Is there a bond in the 2pπ state of an electron and the charges 1.5 and 1?

An electron in ℝ³ has H = −½Δ − 1.5/r_A − 1/r_B in atomic units, with A and B fixed R apart. In ξ = (r_A+r_B)/R and η = (r_B−r_A)/R, the level that becomes 2p in the united atom, 2pπ, has axial angular momentum m = 1, no node in ξ and no node in η. With its energy E(R), does W = E + 1.5/R have a well, or dip under its limit at infinite R?

Bounds are rounded outwards (lower ones down, upper ones up), with R²E rounded down, distances after "good to" up and chords' coefficients to the nearest. The percentage and the limit on t come from the printed numbers, and are rounded down.

At large R, 2pπ becomes A's n = 2 parabolic state with n₁ = 0, n₂ = 0, at −9/32. There W ≈ −9/32 + 1/(2R) + 8/(3R³) (uncertified), which repels at long range through the charges 1 and 0.5 of the fragments.

With E = −2p²/R², 2r_Ar_B(H−E) is the sum of X = −∂(ξ²−1)∂ + 1/(ξ²−1) + p²(ξ²−1) − 2.5Rξ on ξ > 1 and Y = −∂(1−η²)∂ + 1/(1−η²) + p²(1−η²) − 0.5Rη on |η| < 1. X's lowest eigenvalue α and Y's lowest β grow with p and cancel at the level, so 2pπ lies above a trial energy exactly when α + β > 0 there. On Laguerre and Legendre series, X and Y are diagonal plus a sum of squares. Dropping the squares beyond a cut gives exact floors under α and β, and zeroing the coefficients beyond it gives ceilings. At R = 20, cuts at N Laguerre and L Legendre terms give:
N | L | W ≥ | W ≤ | above −9/32?
2 | 2 | −0.9204 | −0.1480 | undecided
2 | 4 | −0.6221 | −0.2186 | undecided
2 | 6 | −0.3363 | −0.2501 | undecided
2 | 8 | −0.2598 | −0.2556 | yes
2 | 10 | −0.2562 | −0.2560 | yes

By the virial theorem the product RE falls as R grows, with slope −⟨−½Δ⟩. So a floor under E at R keeps W ≥ −9/32 inwards as far as (RE + 1.5)/(−9/32). From R = 20:
E(20) ≥ −0.332, so RW ≥ 20×(−0.332) + 1.5 = −5.14, good to 18.3.
E(18.3) ≥ −0.336, so RW ≥ 18.3×(−0.336) + 1.5 = −4.6488, good to 16.6.
E(16.6) ≥ −0.342, so RW ≥ 16.6×(−0.342) + 1.5 = −4.1772, good to 14.9.
E(14.9) ≥ −0.348, so RW ≥ 14.9×(−0.348) + 1.5 = −3.6852, good to 13.2.
E(13.2) ≥ −0.357, so RW ≥ 13.2×(−0.357) + 1.5 = −3.2124, good to 11.5.
E(11.5) ≥ −0.368, so RW ≥ 11.5×(−0.368) + 1.5 = −2.732, good to 9.8.
E(9.8) ≥ −0.383, so RW ≥ 9.8×(−0.383) + 1.5 = −2.2534, good to 8.1.
E(8.1) ≥ −0.404, so RW ≥ 8.1×(−0.404) + 1.5 = −1.7724, good to 6.4.
E(6.4) ≥ −0.436, so RW ≥ 6.4×(−0.436) + 1.5 = −1.2904, good to 4.6.
E(4.6) ≥ −0.492, so RW ≥ 4.6×(−0.492) + 1.5 = −0.7632, good to 2.8.
E(2.8) ≥ −0.584, so RW ≥ 2.8×(−0.584) + 1.5 = −0.1352, good to 0.5.
E(0.5) ≥ −0.764, so RW ≥ 0.5×(−0.764) + 1.5 = 1.118, which isn't negative.
These 12 steps (0.1 s) prove W ≥ −9/32 for all R ≤ 20. They exclude neither a well above −9/32 nor one beyond 20. The 0.5/R alone would allow steps of 0.5/(9/32) ≈ 1.78; the first is 1.7, and the shortest but the last 1.7.

As the lowest level of its symmetry, 2pπ also has a concave R²E, since in lengths scaled by R it is the minimum of expectation values that are linear in R. So its chords are floors, and 4 of them (with coefficients shown rounded) do the same work:
0 to 2: R²E from 0 to −2.57, so W ≥ 0.215/R ≥ 0.10750
2 to 5: R²E from −2.57 to −11.91, so W ≥ 3.65667/R² − 1.61333/R ≥ −0.17796
5 to 10: R²E from −11.91 to −38.01, so W ≥ 14.19/R² − 3.72/R ≥ −0.24381
10 to 20: R²E from −38.01 to −132.41, so W ≥ 56.39/R² − 7.94/R ≥ −0.27950

At R = 20, E ≤ −0.33101 lies at least 0.0497 under −9/32, which is at least 66.2% of the repulsion 1.5/20. Multiplying both charges by t and dividing R by t multiplies E by t² and the repulsion by t³, so 2pπ would dip under its limit for t < 0.662.